The one-dimensional soft-Coulomb model of [He–H–He]³⁺

Two electrons on a continuous line repel by w(r) = 1/√(r² + 1), in atomic units. Fixed nuclei of charges 2, 1 and 2 at x = −1.5, 0 and 1.5 attract each with v(x) = −2/√((x + 1.5)² + 1) − 1/√(x² + 1) − 2/√((x − 1.5)² + 1). E is the lowest singlet, and E′ the lowest triplet. Nuclear repulsion is not included.

Bounds, including those on v and orbital energies, are rounded outwards (lower ones down, upper ones up). Gaps come from the printed numbers.

Cutting the line at ±7 with Neumann conditions can only lower E, and v ≥ −0.733 outside. With one or two electrons out there, their repulsion dropped and the rest bounded as below, the energy is at least −3.045 − 0.733 = −3.778 or −2 × 0.733 = −1.466. So a lower bound for |x| < 7 holds on the whole line, up to −3.778.

At the nuclei, v(0) = −2/√3.25 − 1 − 2/√3.25 = −3.219 and v(1.5) = −2/√10 − 1/√3.25 − 2 = −3.187. Inside the cuts, orbitals 1 to 4 have energies of at least −3.045, −2.575, −1.949, −1.425. Dropping w gives E ≥ −2 × 3.045 = −6.090.

A preliminary trial state gives E ≤ −5.44. Bazley's inequality w ≥ P[P(w + c)⁻¹P]⁻¹P − c holds for any projection P and shift c > 0. If P keeps the orbital products with energy under the cutoff −5.44 + c, all others stay at or above −5.44, and a finite matrix gives the bound. For the orbitals (1,1) alone, ⟨w⟩ ≈ 0.696 would become 1/0.7357 − 0.7 ≈ 0.659 at c = 0.7. The cutoff −4.74 keeps (1,1), (1,2), (1,3) and (2,2), where 1/(w + 0.7) ≈ [[0.736, 0, −0.075, −0.086], [0, 0.711, 0, 0], [−0.075, 0, 0.812, 0.100], [−0.086, 0, 0.100, 0.819]]. From unrounded entries and orbital energies, H becomes [[−5.404, 0, 0.112, 0.132], [0, −4.914, 0, 0], [0.112, 0, −4.433, −0.142], [0.132, 0, −0.142, −4.596]], which gives −5.443. The best trial state's main configurations in the first eight orbitals have these uncertified weights.
orbitals | energy | in that matrix's lowest state | in the best trial state
(1,1) | −2 × 3.045 = −6.090 | 0.9519 | 0.9484
(2,2) | −2 × 2.575 = −5.150 | 0.0304 | 0.0320
(1,3) | −3.045 − 1.949 = −4.994 | 0.0177 | 0.0187
(3,3) | −2 × 1.949 = −3.898 | left out | 0.0004
(2,4) | −2.575 − 1.425 = −4.000 | left out | 0.0003
all others | – | under 0.0005 | 0.0002

Rayleigh–Ritz with walls at ±7 gives upper bounds, and gaps are relative to w's effect, 0.649.
c | cutoff | Neumann states | lower | upper | gap | time
0.7 | −4.74 | 4 | −5.4425 | −5.4387 | 0.59% | 40 ms
2 | −3.44 | 13 | −5.44085 | −5.44016 | 0.11% | 40 ms
5 | −0.44 | 60 | −5.440646 | −5.440592 | 0.0083% | 50 ms
10 | 4.56 | 145 | −5.4406340 | −5.4406289 | 0.00079% | 70 ms
So −5.4406340 ≤ E ≤ −5.4406289. Removing one electron leaves [He–H–He]⁴⁺ in [−3.04487, −3.04486], costing 2.3957589 to 2.3957740.

The same method encloses the other state.
state | bound without w (inside the cuts) | main orbitals and weight | lower | upper | minus E
lowest triplet | −5.620 | (1,2), 98% | −5.1856852 | −5.1856805 | [0.2549437, 0.2549535]

Moving the three nuclei gives:
spacings | nuclear repulsion | that plus E | E′ − E
0.5, 0.5 | 4w(0.5) + 4w(1) = 6.4061 | [−0.57829, −0.57828] | [0.96925, 0.96927]
1, 1 | 4w(1) + 4w(2) = 4.6173 | [−1.57461, −1.57460] | [0.56588, 0.56591]
1.5, 1.5 | 4w(1.5) + 4w(3) = 3.48371185 | [−1.9569222, −1.9569170] | [0.2549437, 0.2549535]
2, 2 | 4w(2) + 4w(4) = 2.7590 | [−2.11019, −2.11018] | [0.08609, 0.08611]
3, 3 | 4w(3) + 4w(6) = 1.9225 | [−2.27507, −2.27505] | [0.00331, 0.00333]
The total falls at each step outwards.